How much charge puts FeH²⁶⁺'s 3dδ level at −625/18?

An electron in ℝ³ has H = −½Δ − λ(26/r_A + 1/r_B) in atomic units, with A and B fixed 0.6 apart. 3dδ is the lowest level with axial angular momentum 2. We enclose the coupling λ at which its energy is −625/18.

Bounds are rounded outwards (lower ones down, upper ones up), and the denominator ⟨P·WP⟩ is rounded down. Gaps come from the printed bounds.

Put ξ = (r_A+r_B)/0.6, η = (r_B−r_A)/0.6 and ψ = (x+iy)²e^(−2.5ξ)P(ξ,η), with AB along z. Times 2r_Ar_B, the equation becomes LP = λWP, with W = 16.2ξ + 15η ≥ 1.2 and
LP = −(ξ²−1)(P_ξξ − 5P_ξ) − 6ξ(P_ξ − 2.5P) − (1−η²)(P_ηη − 6.25P) + 6ηP_η.
L is symmetric for the weight [(ξ²−1)(1−η²)]²e^(−5ξ), under which ξ and η are independent, with ⟨ξ⟩ = 73/43, ⟨ξ²⟩ = 653/215, ⟨η²⟩ = 1/7, ⟨η⁴⟩ = 1/21, ⟨η⁶⟩ = 5/231, ⟨η⁸⟩ = 5/429, ⟨η¹⁰⟩ = 1/143 and ⟨η¹²⟩ = 1/221.

λ is the lowest eigenvalue of this problem, and Temple's bound needs a floor ρ under the second. The values of 1/λ are the eigenvalues of the attraction relative to −½Δ + 625/18. For one charge Z they are (3/25)Z times 1/3 (once), 1/4, 1/5, …, from hydrogen's levels at m = 2. By Weyl's inequality, the sum's second is at most A's second plus B's first. So 1/λ₂ ≤ (78/25)(1/4) + (3/25)(1/3), and ρ = 50/41 will do. Adding the two top ones already gives λ ≥ 25/27.

L acts as
L(1) = 6.25 + 15ξ − 6.25η²,
L(η) = 12.25η + 15ξη − 6.25η³,
L(η²) = −2 + 20.25η² + 15ξη² − 6.25η⁴,
L(η³) = −6η + 30.25η³ + 15ξη³ − 6.25η⁵,
L(η⁴) = −12η² + 42.25η⁴ + 15ξη⁴ − 6.25η⁶,
so P = 3 + 7η + 9η² + 7η³ + 2η⁴ has LP = 0.75 + 45ξ + 43.75η + 105ξη + 139.5η² + 135ξη² + 168η³ + 105ξη³ + 28.25η⁴ + 30ξη⁴ − 43.75η⁵ − 12.5η⁶ and WP = 48.6ξ + 45η + 113.4ξη + 105η² + 145.8ξη² + 135η³ + 113.4ξη³ + 105η⁴ + 32.4ξη⁴ + 30η⁵.
Then ⟨P·LP⟩/⟨P·WP⟩ ≈ 1149.92/1219.11, the mean, is between 0.9432 and 0.9433, so λ ≤ 0.9433. The residual f = LP − 0.94WP is
0.75 − 0.684ξ + 1.45η − 1.596ξη + 40.8η² − 2.052ξη² + 41.1η³ − 1.596ξη³ − 70.45η⁴ − 0.456ξη⁴ − 71.95η⁵ − 12.5η⁶.
Averaged over η, f² is about 22.98 − 7.927ξ + 1.804ξ², and its exact coefficients give ⟨f²⟩ ≤ 15.0. The variance is at most ⟨f²/W⟩/⟨P·WP⟩, and W ≥ 1.2 puts that under 15.0/(1.2×1219.11) ≤ 0.0103. Temple's bound, mean − variance/(ρ − mean), is λ ≥ 0.9432 − 0.0103/(50/41 − 0.9433) ≥ 0.905, still short of 25/27.

Goerisch's device recovers what W ≥ 1.2 wastes: for any polynomial w, ⟨f²/W⟩ ≤ 2⟨fw⟩ − ⟨Ww²⟩ + ⟨(f−Ww)²⟩/1.2. From 12.5 at w = 0, the best w of degrees (0,1) in ξ and η gives 11.4 (λ ≥ 0.9093), (1,2) gives 9.82 (λ ≥ 0.9140), (1,4) gives 0.702 (λ ≥ 0.9411), (2,6) gives 0.473 (λ ≥ 0.9417) and (4,8) gives 0.464 (λ ≥ 0.9418).

At w = 0, dropping any term but the 3 from 3 + 7η + 9η² + 7η³ + 2η⁴ leaves only λ ≤ 1.05 without 7η, only λ ≤ 1.01 without 9η², only λ ≤ 0.960 without 7η³ and [0.811, 0.945] without 2η⁴.

Lehmann's method maximizes Temple's bound over all P of given degrees in ξ and η, still with ρ = 50/41. The small w has the same degrees as P, and the large w, which the gap refers to, one more in ξ and two more in η. Each row raises whichever degree turns out to help more.
degrees | λ ≥ (small w) | λ ≥ (large w) | λ ≤ | gap/λ | time
(0,0) | none | 0.266 | 1.121 | 91% | 2 ms
(0,1) | 0.276 | 0.901 | 0.987 | 9.1% | 3 ms
(0,2) | 0.856 | 0.934 | 0.951 | 1.8% | 4 ms
(0,3) | 0.9252 | 0.9405 | 0.9436 | 0.33% | 6 ms
(0,4) | 0.93907 | 0.94218 | 0.94269 | 0.054% | 9 ms
(0,5) | 0.94144 | 0.94250 | 0.94262 | 0.013% | 10 ms
(1,5) | 0.942449 | 0.942559 | 0.942595 | 0.0038% | 40 ms
(1,6) | 0.9425417 | 0.9425845 | 0.9425914 | 0.00073% | 50 ms
(2,6) | 0.9425808 | 0.9425887 | 0.9425908 | 0.00022% | 0.1 s

By scaling, charges 26 and 1 at the distance 0.6λ have the energy (−625/18)/λ². By the virial theorem, distance times energy falls as they part, so FeH²⁶⁺ at 0.6 has 3dδ below (−625/18)/0.942591 ≤ −36.83.